The π population of C10 in xanthine from density matrices under an energy cap

Xanthine, C₅H₄N₄O₂, has the SMILES O=c1[nH]c(=O)c2[nH]cnc2[nH]1, whose order numbers its heavy atoms. It is held planar, with these (y, z) in Å: O1 (1.08, −3.17), C2 (0.62, −2.05), N3 (−0.76, −1.80), C4 (−1.46, −0.57), O5 (−2.68, −0.51), C6 (−0.53, 0.52), N7 (−0.71, 1.89), C8 (0.53, 2.45), N9 (1.51, 1.55), C10 (0.84, 0.36), N11 (1.40, −0.90). Hydrogens lie on the outer bisectors, with N–H = 1.01 Å and C–H = 1.09 Å. Ĥ is the Coulomb Hamiltonian of 8 of its 14 valence π electrons (70 electrons in all are frozen) in 8 orbitals: π₄² π₅² π₆² π₇² of Hartree–Fock (RHF) in 6-31G, and the 4 virtual π combinations closest to the STO-3G space. Its rounded integrals define a finite-basis problem, not the continuum one. Energies are in mEh, with totals counted from E(RHF) = −558.976 Eh. The Fock levels are π₄ −508 (24% on N11), π₅ −436 (49% on N3), π₆ −426 (40% on N9), π₇ −343 (33% on C6), π₈ 142 (24% on C4), π₉ 224 (49% on C2), π₁₀ 246 (33% on C8) and π₁₁ 373 (22% each on C4 and C6). Percentages are uncertified weights of orbitals on atoms and, below, of vectors in excitations i → a of the RHF determinant (only the largest are listed).

ψ is the lowest of 1764 ¹A′ states (in Cs), and A is the π population of C10, the number of electrons in its atomic orbital. Operators are projected on these states. Atomic orbitals are the valence STO-3G functions, projected on all valence π orbitals, inactive ones included, and Löwdin-orthogonalized. Enclose ⟨A⟩ in ψ by semidefinite programs over the 1108 elements of the one- and two-electron density matrices, given the electron number N, the spin S and an upper bound U on the energy. Bounds are rounded outwards. Widths are taken from the printed bounds; other table entries, intermediate steps and diagnostics use unrounded values.

The one-electron matrix of A has the rounded eigenvalues 0 (×7), 0.813, and the frozen electrons add 0.373. Filling the unrounded ones from either end with 4 pairs gives A₋ = 0.37 ≤ A ≤ A₊ = 2. Shell by shell, RHF gives 0.3734 (frozen electrons) + 2×0.1443 (π₄) + 2×0.0033 (π₅) + 2×0.0056 (π₆) + 2×0.1407 (π₇) ≈ 0.961. Every state has ⟨O†O⟩ ≥ 0 for O ~ aa (D), a†a† (Q) and a†a (G), and ⟨O†O + OO†⟩ ≥ 0 for aaa (T1). For O ~ a†a that keep its spin and spatial symmetry, the eigenstate ψ also obeys 28 Brillouin equations ⟨[Ĥ, O]⟩ = 0 (B) and, being the lowest, stability, ⟨[O†, [Ĥ, O]]⟩ ≥ 0 (St). So ⟨A⟩ lies between the extremes of A over all density matrices that pass these tests and have ⟨Ĥ⟩ ≤ U; no gap is needed. With U = −51.53, from full CI, verified dual solutions give these intervals, whose widths are in units of 0.0227, the distance from RHF's 0.9612 to the uncertified true 0.9839:
conditions | largest block | seconds | energy ≥ | ⟨A⟩ | width
D and occupations ≤ 2 | 36 | 0.90 | −1831 | [0.37, A₊] | 72
DQ | 36 | 1.4 | −625 | [0.47, 1.74] | 56
DQG | 64 | 2.7 | −65 | [0.81, 1.16] | 15
DQG + B | 64 | 2.8 | −65 | [0.93, 1.05] | 5.3
DQG + T1 | 168 | 8.2 | −54.7 | [0.89, 1.08] | 8.4
DQG + T1 + B | 168 | 7.7 | −54.7 | [0.960, 1.011] | 2.2

B removes 66% of the DQG width. It cannot raise the energy bound, since the relaxed set is closed under orbital rotations. T1 takes the distance from that bound to U from 13.47 to 3.17, for which a square-root law predicts a width of 0.35×√(3.17/13.47) ≈ 0.17; it is 0.19. Keeping occupations between 0 and 2, DQG + B gives [0.91, 1.07] without D, [0.92, 1.07] without Q and [0.58, 1.65] without G.

On states of this N and S, with the squares O†O sorted by O's spin, the DQG certificates read, with rounded multipliers, A − 0.81 ⪰ 0.00635(U − Ĥ) + squares, whose mean in ψ includes 44% from singlet G, 27% from triplet G and 13% from singlet D; and 1.16 − A ⪰ 0.00672(U − Ĥ) + squares, whose mean in ψ includes 46% from singlet G, 26% from triplet G and 13% from singlet D. DQG's extreme one-electron density matrices (uncertified) differ most in:
element | of A | at the minimum | in ψ | at the maximum
π₇–π₈ | 0.154 | −0.100 | 0.024 | 0.117
π₇–π₁₀ | 0.119 | −0.100 | −0.002 | 0.065
π₄–π₈ | 0.156 | −0.074 | 0.009 | 0.089
π₇–π₁₁ | 0.166 | −0.071 | 0.007 | 0.079
The minimum has |⟨[Ĥ, O]⟩| = 96 for the rotation of π₄ into π₁₁, and a violated doublet T1 condition, led by a(π₅) a(π₅) a(π₉). The maximum has |⟨[Ĥ, O]⟩| = 100 for the rotation of π₄ into π₁₁, and a violated doublet T1 condition, led by a(π₅) a(π₅) a(π₉).

Looser caps give these intervals, beside the extremes over genuine states under the same cap:
cap U | all ¹A′ states (uncertified) | DQG | DQG + B | DQG + B + St
none | – | [0.37, A₊] | [0.37, A₊] | [0.47, 1.75]
0 (RHF) | [0.65, 1.33] | [0.62, 1.38] | [0.85, 1.15] | [0.85, 1.15]
−49.1 (CISD) | [0.91, 1.06] | [0.80, 1.18] | [0.92, 1.06] | [0.92, 1.06]
−51.53 (full CI) | [0.9798, 0.9879] | [0.81, 1.16] | [0.93, 1.05] | [0.93, 1.05]

Under the RHF cap, DQG + B gives a narrower interval than perfect knowledge of which density matrices belong to states would. With no cap, B and St leave 79% of DQG's interval, and B alone 100%. Every interval contains the RHF value, 0.9612, so the direction of the correlation shift is not decided.